Closed-form bounds for an acyclic C₁₄H₁₆ non-Kekulé diradical in the Hubbard model

The molecule is C₁₄H₁₆, with the SMILES [CH2]C(=C)C(=CC(=C)C=C)C([CH2])=CC=C. Its 14 carbons, numbered in that order, have one π orbital each, and the 13 bonds are 1–2–3, 4–5–6–7, 8–9, 10–11, 12–13–14, 2–4, 4–10, 6–8 and 10–12. The Hamiltonian is H = −t Σ hᵢⱼ + U Σ nᵢ↑nᵢ↓, where hᵢⱼ = Σσ (c†ᵢσ cⱼσ + h.c.) hops along a bond. Here t = 1 and U = 4, so energies are in units of t.

We bracket E₀, the lowest energy of this finite lattice model with 14 π electrons, from the bond graph and its spectrum. Working figures are rounded, while bounds come from interval arithmetic.

Bounds are rounded outwards (lower ones down, upper ones up), and working figures to the nearest. Gaps and percentages come from the printed bounds.

The graph is bipartite, with the eight atoms 1, 3, 4, 6, 9, 11, 12 and 14 on one sublattice and six on the other, so by Lieb's theorem the ground state has spin 1. Its adjacency matrix A has two zero eigenvalues, and the others are ±x, where y = x² solves y⁶ − 13y⁵ + 62y⁴ − 135y³ + 135y² − 55y + 6 = 0. So x = 2.2490, 1.8132, 1.6000, 1.1198, 0.8207 and 0.4085. Dropping the repulsion gives E₀ ≥ −2Σx ≥ −16.023.

At half filling the repulsion equals 2Σ(nᵢ − 1)². Give each atom all of its repulsion and half of each hop. Its d neighbours act as one orbital with hopping √d/2, so that star's lowest energy is 1 − √(1 + d). With six of degree 1, four of degree 2 and four of degree 3, E₀ ≥ −6×0.4143 − 4×0.7321 − 4×1.0000 = −9.4142.

Langer and Mattis's bound splits H − 14 by spin, into two copies of Tσ + Σsᵢ(nᵢσ − ½), where Tσ is one spin's hopping and sᵢ = 2nᵢ,−σ − 1 = ±1 is conserved. With s the diagonal matrix of those signs, each is at least −½tr√(A² + 1 − (As + sA)). Changing sign on one sublattice reverses only the last term, so by concavity it can be dropped:
E₀ ≥ 14 − tr√(A² + 1) ≈ 14 − 2(2.4613 + 2.0707 + 1.8868 + 1.5013 + 1.2937 + 1.0802) − 2×1 = −8.5880, and the certified bound is E₀ ≥ −8.588.

Counting closed walks avoids the eigenvalues. From tr A² = 26, Jensen's inequality gives E₀ ≥ 14 − 14√(13/7 + 1) ≥ −9.665. The graph has 13 bonds, 16 two-bond paths, 17 three-bond paths and four three-armed stars, so tr A⁴ = 2×13 + 4×16 = 90 and tr A⁶ = 2×13 + 12×16 + 6×17 + 12×4 = 368. The Gauss rule with these moments of y = x² has nodes at the roots of 146y² − 703y + 367, 0.596 and 4.219, with weights 9.127 and 4.873. It can only overestimate √(y + 1), whose fourth derivative is negative, so E₀ ≥ −8.663, which recovers 93% of the 1.077 that Jensen lost.

For upper bounds, let the two spins fill the negative levels of −A with opposite staggered potentials ±Δ. At Δ = 1.6, with ω = √(x² + Δ²), each eigenvalue ±x contributes −x²/ω to the hopping energy and Δ/ω to the total staggered moment.

x | eigenvalues | ω | x²/ω | Δ/ω
2.2490 | 2 | 2.7601 | 1.8325 | 0.5797
1.8132 | 2 | 2.4182 | 1.3596 | 0.6616
1.6000 | 2 | 2.2627 | 1.1314 | 0.7071
1.1198 | 2 | 1.9529 | 0.6421 | 0.8193
0.8207 | 2 | 1.7982 | 0.3746 | 0.8898
0.4085 | 2 | 1.6513 | 0.1011 | 0.9689
0.0000 | 2 | 1.6000 | 0.0000 | 1.0000

The hopping energy is −10.8826, and the moment per atom is m = 0.80377. Each atom's double occupancy is (1 − mᵢ²)/4, and uneven moments only lower the total, so this spin-density wave's repulsion is at most 14(1 − m²) ≈ 4.9554, and E₀ ≤ −5.927. A self-consistent unrestricted determinant reaches −6.011, with |n↑ − n↓| = 0.89 (1, 3, 7), 0.88 (11, 14), 0.87 (9), 0.78 (5, 12), 0.77 (8), 0.76 (13), 0.70 (4) and 0.68 (2, 6, 10) on the atoms in brackets.

A product of singlets puts the two-electron ground state on 2–3, 4–5, 6–7, 8–9, 10–12 and 13–14 (2 − √8 = −0.8284 each), and leaves one electron on each of atoms 1 and 11. The other seven bonds average to zero, so E₀ ≤ −4.970.

With the unrestricted determinant, −8.588 ≤ E₀ ≤ −6.011, a gap of 43% of that state's binding energy from separate atoms. Redoing the closed-form constructions at other U gives:

U | E₀ ≥ | ≤ spin-density wave | ≤ product of singlets | gap to the best of these
0.5 | −14.618 | −14.318 | −10.593 | 2.1%
1 | −13.394 | −12.646 | −9.369 | 5.9%
2 | −11.389 | −9.638 | −7.416 | 18%
8 | −5.532 | −3.171 | −2.832 | 74%
16 | −3.094 | −1.614 | −1.477 | 92%